Quantum bond vibrations in a C₂₈H₁₆ skeleton with seven six-membered rings

In a Su–Schrieffer–Heeger model without Coulomb terms, 28 π electrons in all, each of spin ½, move on 28 carbon atoms, bonded along 1–2–3–4–5–6–7–8–9–10–11–12–13–14–15–6, 1–28–27–4, 3–8, 5–24–25–26–27, 7–12, 10–23–22–21–20–11, 13–19–18–17–16–14. The one-electron matrix h has −t on each of the 34 bonds, and each t is the coordinate of its own untruncated oscillator, with the potential (t − 1)²/κ and the quantum ω. In units of an unstrained bond's hopping, κ = 1 and ω = 0.1. Enclose the ground energy E, counted from the free oscillators' zero-point energy.

Bounds are rounded outwards (lower ones down, upper ones up), and both terms of a bond's energy are rounded so as to lower it. The tables' gaps come from the printed numbers.

At t = 1, det(x + h) = (x − 1)⁴(x + 1)⁴(x² − 2)(x⁶ − 8x⁴ + 16x² − 2)(x¹² − 20x¹⁰ + 151x⁸ − 540x⁶ + 938x⁴ − 706x² + 144). The occupied Hückel levels are −2.645, −2.336, −2.158, −1.849, −1.792, −1.494, −1.414, −1.259, −1.000, −1.000, −1.000, −1.000, −0.559, −0.366, which before rounding give −39.741. A Lewis structure that doubles 1–28, 2–3, 4–27, 5–24, 6–15, 7–12, 8–9, 10–23, 11–20, 13–19, 14–16, 17–18, 21–22, 25–26, at t = 2, gives E ≤ −14·3 = −42.

At any geometry the electrons' energy is at least −tr|X|, with X = h − μ, and tr|X| ≤ tr(A + XA⁻¹X)/2 for every matrix A > 0. That is quadratic in the t's, so H lies above a set of softened harmonic oscillators. For μ = 0 and a diagonal A, each atom adds −A/2. A bond gains −ct², with c the mean of 1/A on its two atoms, and its ground energy is −c/(1 − κc) + (ω/2)(√(1 − κc) − 1).
A = 2.6, as in McClelland's bound, gives E ≥ −28·1.3 − 34(0.625 + 0.0108) = −58.0172. Better, take A = 2.4 on the 16 atoms with two bonds and 2.8 on the twelve atoms with three bonds:
ten bonds of type 2–2: c = 5/12, 1 − κc = 7/12, energy −0.7143 − 0.0119
twelve bonds of type 2–3: c = 65/168, 1 − κc = 103/168, energy −0.6311 − 0.0109
twelve bonds of type 3–3: c = 5/14, 1 − κc = 9/14, energy −0.5556 − 0.01
So E ≥ −(16·2.4 + 12·2.8)/2 − 10·0.7262 − 12·0.642 − 12·0.5656 = −57.7532.

From above, relaxing the bonds to t = 1 + κp, with p the bond order, moves the levels to −4.07, −3.67, −3.44, −2.94, −2.88, −2.36, −2.33, −2.01, −1.67, −1.58, −1.57, −1.56, −1.01, −0.74, at an elastic cost of 12.006. From the unrounded levels, that determinant gives E ≤ −51.670, and mixing in states with one phonon and one electron–hole pair gives E ≤ −51.803 (40 ms). The unrounded levels' HOMO–LUMO gap goes from 0.732 to 1.470. The tables give upper minus lower bound relative to the upper bound's gain over Hückel, here 12.062. The choice A = |X|, with μ at the Fermi level, makes the inequality exact at one geometry. At the relaxed one its diagonal is 2.22, 2.11, 2.42, 2.43, 2.42, 2.43, 2.41, 2.43, 2.04, 2.49, 2.44, 2.38, 2.44, 2.49, 2.04, 2.14, 2.21, 2.19, 2.16, 2.16, 2.19, 2.21, 2.14, 2.11, 2.22, 2.11, 2.50, 2.11. The first two rows are worked above, and each later bound is a separate certificate with a full matrix A.
A | E ≥ | gap
a number | −58.0172 | 52%
by number of bonds | −57.7532 | 49%
|X| with every t ≈ 1.58 | −52.699 | 7.4%
|X| at the relaxed geometry | −52.232 | 3.6%
optimized (20 ms) | −52.224 | 3.5%

At the relaxed geometry the comparison potential touches the true one and is convex, so for classical nuclei that geometry is the global minimum (to 10⁻⁶ in energy). The optimized A leaves frequencies of 0.54 to 0.80 times ω. Against the determinant it loses 0.554, 1.3% of that in the potential's minimum and 98.7% in zero-point energy, while the phonon admixture gains 0.133. Uncertified:
bonds | Hückel p | relaxed t | mean t in the lower bound
1–2, 24–25 | 0.63 | 1.58 | 1.59
1–28, 16–17, 18–19, 20–21, 22–23, 25–26 | 0.71 | 1.74 | 1.73
2–3, 5–24 | 0.65 | 1.70 | 1.68
3–4, 4–5 | 0.53 | 1.51 | 1.51
3–8, 5–6 | 0.41 | 1.34 | 1.35
4–27 | 0.53 | 1.56 | 1.55
6–7, 7–8 | 0.50 | 1.47 | 1.47
6–15, 8–9 | 0.68 | 1.74 | 1.72
7–12 | 0.58 | 1.63 | 1.62
9–10, 14–15 | 0.54 | 1.50 | 1.51
10–11, 13–14 | 0.52 | 1.57 | 1.55
10–23, 14–16 | 0.56 | 1.55 | 1.54
11–12, 12–13 | 0.49 | 1.46 | 1.46
11–20, 13–19 | 0.58 | 1.56 | 1.56
17–18, 21–22 | 0.61 | 1.58 | 1.58
26–27, 27–28 | 0.55 | 1.53 | 1.53

one change | range of relaxed t | E ≥, relaxed A | E ≥, optimized A | E ≤ | gap
ω = 0.03 | as above | −51.839 | −51.838 | −51.712 | 1.1%
ω = 0.3 | as above | −53.353 | −53.290 | −52.030 | 10%
ω = 0.5 | as above | −54.475 | −54.311 | −52.221 | 17%
ω = 1 | as above | −57.278 | −56.717 | −52.599 | 32%
κ = 0.1 | 1.04 to 1.07 | −41.003 | −41.003 | −40.948 | 4.6%
κ = 0.2 | 1.08 to 1.14 | −42.260 | −42.259 | −42.154 | 4.4%
κ = 0.3 | 1.12 to 1.22 | −43.513 | −43.511 | −43.360 | 4.2%
κ = 1.2 | 1.39 to 1.90 | −54.715 | −54.706 | −54.223 | 3.3%
κ = 1.5 | 1.46 to 2.16 | −58.442 | −58.430 | −57.862 | 3.1%